Weighted clusters for the spin-1 Heisenberg model on a bond-depleted body-centred cubic lattice, J = (1, 1, 0.8)

Spins 1 sit on an infinite body-centred cubic lattice with 1/4 of its bonds removed. Its 3D cell has four sites (A1 to A3, B), and A2(0,−1,1) is A2 shifted by (0,−1,1) cells. Each cell's twelve bonds form three symmetry classes:
class 1, J₁ = 1: A1–A2, A1–A2(0,−1,1), A1–A3, A1–A3(−1,0,−1), A2–A3(0,0,−1), A2–A3(−1,1,−1) (making a connected net)
class 2, J₂ = 1: A1–B(0,−1,0), A2–B, A3–B (making three-arm stars)
class 3, J₃ = 0.8: A1–A1(1,0,0), A2–A2(1,0,0), A3–A3(1,0,0) (making chains)
H = Σ J Sᵢ·Sⱼ counts each bond once, with ħ = 1. Bound the ground-state energy per site, e.

Bounds are rounded outwards (lower ones down, upper ones up). Gaps and percentages come from the printed numbers.

Let c₁, c₂, c₃ be the means of ⟨S·S⟩ over each class. Then e = 1.5 c₁ + 0.75 c₂ + 0.6 c₃. Adding angular momenta shows 3c₂ ≥ −4 on a three-arm star (B, A2, A3, A1(0,1,0)), 4c₁ + c₂ ≥ −6 on a five-arm star (A1, A2, A3, B(0,−1,0), A2(0,−1,1), A3(−1,0,−1)) and 4c₁ + c₂ + 2c₃ ≥ −8 on a seven-arm star (A1, A2, A3, A1(1,0,0), A1(−1,0,0), B(0,−1,0), A2(0,−1,1), A3(−1,0,−1)). Multiplying by 0.125, 0.075 and 0.3 and summing gives e ≥ −3.3500.

Any state bounds e from above. These repeat a unit along the given cell vectors, perhaps with commuting or disjoint gates on top, so that interval arithmetic can evaluate them on the infinite lattice.
optimized unit | repeated by | e ≤
eight unentangled spins | (1,0,1) (1,−1,0) (0,1,−1) | −2.85 + 10⁻⁶
eight spins with 24 commuting gates exp(−iθSᶻSᶻ), one a bond, in local axes | (1,0,1) (1,−1,0) (0,1,−1) | −3.0880
one 8-site cluster | (1,0,1) (1,−1,0) (0,1,−1) | −2.9722
one 10-site and one 6-site cluster joined by five 3-site gates | (2,1,−1) (1,0,1) (1,−1,0) | −3.0311

For Anderson's cluster bound, spread one cell's total couplings, 6 for c₁, 3 for c₂ and 2.4 for c₃, over the matching terms in a cluster, to make an operator W. Averaged over its symmetry copies, ⟨W⟩ = 4e in the ground state, so e ≥ λ/4 for its lowest eigenvalue λ. The weights can be tuned, and other terms added with weights that cancel over equivalent places, since neither changes that average. These are five of 38 clusters tried with tuned weights, each the best trade-off of bound and simplicity in its size range, except IV, picked as a weaker contrast:
I, A1 with four of its seven neighbours: A1, A1(−1,0,0), B(0,−1,0), A2(0,−1,1), A3(−1,0,−1)
II, A1 with five of its seven neighbours: A1, A1(−1,0,0), A1(1,0,0), B(0,−1,0), A2(0,−1,1), A3(−1,0,−1)
III, A1 with its seven neighbours: A1, A1(−1,0,0), A1(1,0,0), B(0,−1,0), A2(0,−1,1), A3(−1,0,−1), A2, A3
IV, a hexagon with two of its 22 neighbours: A1, A2, A3(0,0,−1), A1(0,0,−1), A2(0,−1,0), B(0,−1,0), A3(−1,0,−1), B(0,0,−1)
V, A1 with its seven neighbours and two further sites: A1, A1(−1,0,0), A1(1,0,0), B(0,−1,0), A2(0,−1,1), A3(−1,0,−1), A2, A3, A3(0,0,−1), A2(1,−1,1)

The table has certified lower bounds on e, with the number of free weights in brackets. The gap is from a row's best bound to the best trial state's energy, relative to that energy's magnitude, 3.0880.
cluster | sites | bonds by class | equal weights | tuned weights | added pair terms | added four-site terms | gap | seconds
I | 5 | 2+1+1 | −3.5683 | none free | none free | none free | 16% | <0.1
II | 6 | 2+1+2 | −3.5045 | −3.5045 (1) | −3.5045 (2) | none free | 13% | <0.1
III | 8 | 4+1+2 | −3.3065 | −3.3065 (2) | −3.3063 (10) | none free | 7.1% | 0.4
IV | 8 | 6+3+1 | −3.6333 | −3.5521 (3) | −3.5226 (10) | none free | 14% | 0.9
V | 10 | 8+1+4 | −3.5487 | −3.3063 (5) | −3.2973 (20) | not run | 6.8% | 29
On V, tuned weights close 53% of the gap from −3.5487 and added pair terms 2.0%. The 6 sites of II beat the 8 of IV by 0.0181.

Number the sites of III from 1 to 8. Equal weights put 1.5 for c₁ on 1–5, 1–6, 1–7, 1–8; 3 for c₂ on 1–4; 1.2 for c₃ on 1–2, 1–3. For total Sᶻ = 4, 5, 6, 7, 8, W's lowest levels are −13.2259, −13.2259, −13.2259, −1.8782, 11.4000, and no other sector goes below the least of them. Interval Cholesky factorization proves W ≥ −13.2260, so e ≥ −3.3065.

The best lower bound is the table's entry for V with added pair terms, whose certificate isn't printed. So −3.2973 ≤ e ≤ −3.0880, which is 0.2380 to 0.4473 below the unentangled state's −2.85. Quantum Monte Carlo on 1440 sites at temperature 1/20 gives an uncertified −3.1208 ± 0.0007, 84% of the way from the lower bound to the upper.
uncertified mean | optimum of cluster V | best trial state | difference × coefficient in e
c₁ | −1.1109 | −1.0709 | 0.0600
c₂ | −1.3175 | −1.1463 | 0.1284
c₃ | −1.0711 | −1.0366 | 0.0207
The last column adds up to 0.2091, which differs from cluster V's gap of 0.2093 owing to rounding.

Retuning cluster III, without added terms, at other values of J₂ gives these bounds, beside its uncertified means:
J₂ | e ≥ | c₁ | c₂ | c₃
0.25 | −2.6274 | −1.18 | −1.02 | −1.11
0.5 | −2.8318 | −1.16 | −1.16 | −1.10
0.75 | −3.0599 | −1.13 | −1.27 | −1.08
1.25 | −3.5678 | −1.08 | −1.43 | −1.03
1.5 | −3.8410 | −1.05 | −1.49 | −1.00
2 | −4.4160 | −0.99 | −1.58 | −0.95
Used as a trial state at another J₂, the original ground state has energy e + (0.75 c₂)(J₂ − 1), which can't be below that row's bound. Since e ≤ −3.0880, J₂ = 2 gives c₂ ≥ (−4.4160 + 3.0880)/0.75 ≥ −1.771 and J₂ = 0.25 gives c₂ ≤ (−2.6274 + 3.0880)/(−0.5625) ≤ −0.818.